A moment hierarchy for spins 3/2 on a 9-site fragment of the body-centred cubic lattice

All 9 sites have spin s = 3/2. H = Σ J Sᵢ·Sⱼ over 12 bonds:
J = 1 on 1–3, 1–4, 1–5, 1–6, 2–5, 2–6, 3–7, 3–9, 4–8, 4–9, 5–9, 6–9
It has 262,144 states and 8 site symmetries. Enclose its ground-state energy E₀.

Bounds are rounded outwards (lower ones down, upper ones up). Gaps and percentages come from the printed bounds.

Luttinger–Tisza. As a matrix, J + diag(μ) ⪰ 0 for μ = 4 on {1,9}, 2 on {2}, 3 on {3,4,5,6} and 1 on {7,8}. Then H + ½Σ μSᵢ² is a sum of squares, and E₀ ≥ −½Σ μ s(s+1) = −½(2×4×3.75 + 2×3.75 + 4×3×3.75 + 2×1×3.75) ≥ −45.000. With s² instead, unentangled states have ⟨H⟩ ≥ −27.000.

Or split H into solvable pieces and their symmetry images, and add up the minima. S(A) sums the spins on the sites A:
  S(5,6)·S(1,2,9) ≥ −3×(9/2 + 1) = −16.5
  S₃·S(1,7,9) ≥ −(3/2)×(9/2 + 1) = −8.25; likewise S₄·S(1,8,9)
So E₀ ≥ −16.5 − 2×8.25 = −33. Luttinger–Tisza's optimum would make S(5,6)·S(1,2,9) ≈ −22.5, below its minimum.

From above, couple spins of sizes a and b to c (a ⊗ b → c), step by step. In a coupled state Sᵢ acts as gᵢS(A) (projection theorem), with g = 1 at first. Joining A to B adds the energy K times the product S(A)·S(B), where K = Σ J gᵢgⱼ over the bonds between them:
  Align S(1,7,8,9) to 6: g = 1/4.
  Align S(3,4) to 3: g = 1/2.
  Align S(5,6) to 3: g = 1/2.
  S(1,7,8,9) with S(3,4), 6 ⊗ 3 → 3: product (12 − 42 − 12)/2 = −21, K = 6×1×(1/4)×(1/2) = 0.75, energy −15.75; g scales by (42 − 21)/12 = 7/4 and −3/4.
  S(1,3,4,7,8,9) with S₂, 3 ⊗ 3/2 → 9/2: product (24.75 − 12 − 3.75)/2 = 4.5, K = 0, energy 0; g scales by (12 + 4.5)/24.75 = 2/3 and 1/3.
  S(1,2,3,4,7,8,9) with S(5,6), 9/2 ⊗ 3 → 3/2: product (3.75 − 24.75 − 12)/2 = −16.5, K = 4×1×(7/24)×(1/2) + 2×1×(1/3)×(1/2) = 11/12, energy −15.125.
So E₀ ≤ −15.75 − 15.125 = −30.875, with S = 3/2.

Matrix-product states of spin 3/2 keeping 10, 30 and 57 multiplets (0.5 s) certify E₀ ≤ −31.901, −31.9066 and −31.9066. From below, minimize ⟨H⟩ over moments that obey ⟨O†O⟩ ≥ 0 for O in a growing span of operators, and two commutator conditions that any ground state meets. Quadratics are Sᵢ·Sⱼ, Sᵢ×Sⱼ and the symmetric traceless tensors SᵢᵃSⱼᵇ (also with i = j). Gaps are relative to the best trial energy, −31.9066:
  the identity and the 9 spins, which is Luttinger–Tisza with the best μ (15 moments, <0.1 s): E₀ ≥ −45.000, gap 41%
  + quadratics on the 12 bonds (81 moments, <0.1 s): E₀ ≥ −32.449, gap 1.7%
  + quadratics on 25 pairs within distance 2 (154 moments, 0.1 s): E₀ ≥ −32.065, gap 0.50%
  + quadratics on all 36 pairs (198 moments, 0.2 s): E₀ ≥ −31.983, gap 0.24%
  + ⟨[H, Sᵢ·Sⱼ×Sₖ]⟩ = 0 (198 moments, <0.1 s): E₀ ≥ −31.972, gap 0.20%
  + ⟨[O†, [H, O]]⟩ ≥ 0 (198 moments, 0.3 s): E₀ ≥ −31.965, gap 0.18%
  + Sᵢ(Sⱼ·Sₖ) and Sᵢ·Sⱼ×Sₖ on connected sites (561 moments, 0.6 s): E₀ ≥ −31.9147, gap 0.025%
So −3.54608 ≤ E₀/9 ≤ −3.54517. Entanglement gains at least −27 + 31.9066 = 4.9066, and the enclosure's width, 0.0081, is 0.17% of that.

The quadratics gain 13.017 in reaching −31.983. That bound falls to −33.005 (8% of the gain lost) without Sᵢ·Sⱼ, falls to −38.709 (52% of the gain lost) without Sᵢ×Sⱼ and barely changes without the tensors.

Uncertified mean ⟨Sᵢ·Sⱼ⟩ in the last relaxation (trial state in brackets), for 23 of the 36 pairs:
  distance 1: −2.49 (−2.49) on 4 pairs like 1–3, −2.59 (−2.58) on 4 pairs like 1–5, −2.85 (−2.85) on 2 pairs like 2–5, −2.96 (−2.96) on 2 pairs like 3–7
  distance 2: 2.17 (2.17) on 2 pairs like 1–2, 2.06 (2.06) on 4 pairs like 1–7, 2.25 (2.25) on 1–9
  distance 3: −2.02 (−2.02) on 2 pairs like 2–3
  distance 4: 1.92 (1.92) on 2 pairs like 2–7
The pieces' gap of 3.4% arises as the trial state's unrounded correlations give S(5,6)·S(1,2,9) ≈ −16.04 against −16.5 and S₃·S(1,7,9) ≈ −7.93 against −8.25.

With ⟨H⟩ at most the trial energy, quadratics and commutators certify that in any ground state ⟨Sᵢ·Sⱼ⟩, averaged over the 4 pairs like 1–3, is in [−2.52, −2.44], below the unentangled limit −2.25. Likewise 3.4 ≤ S(S+1) ≤ 4.1, so the total spin is 3/2. As no loop is frustrated, Lieb–Mattis agrees.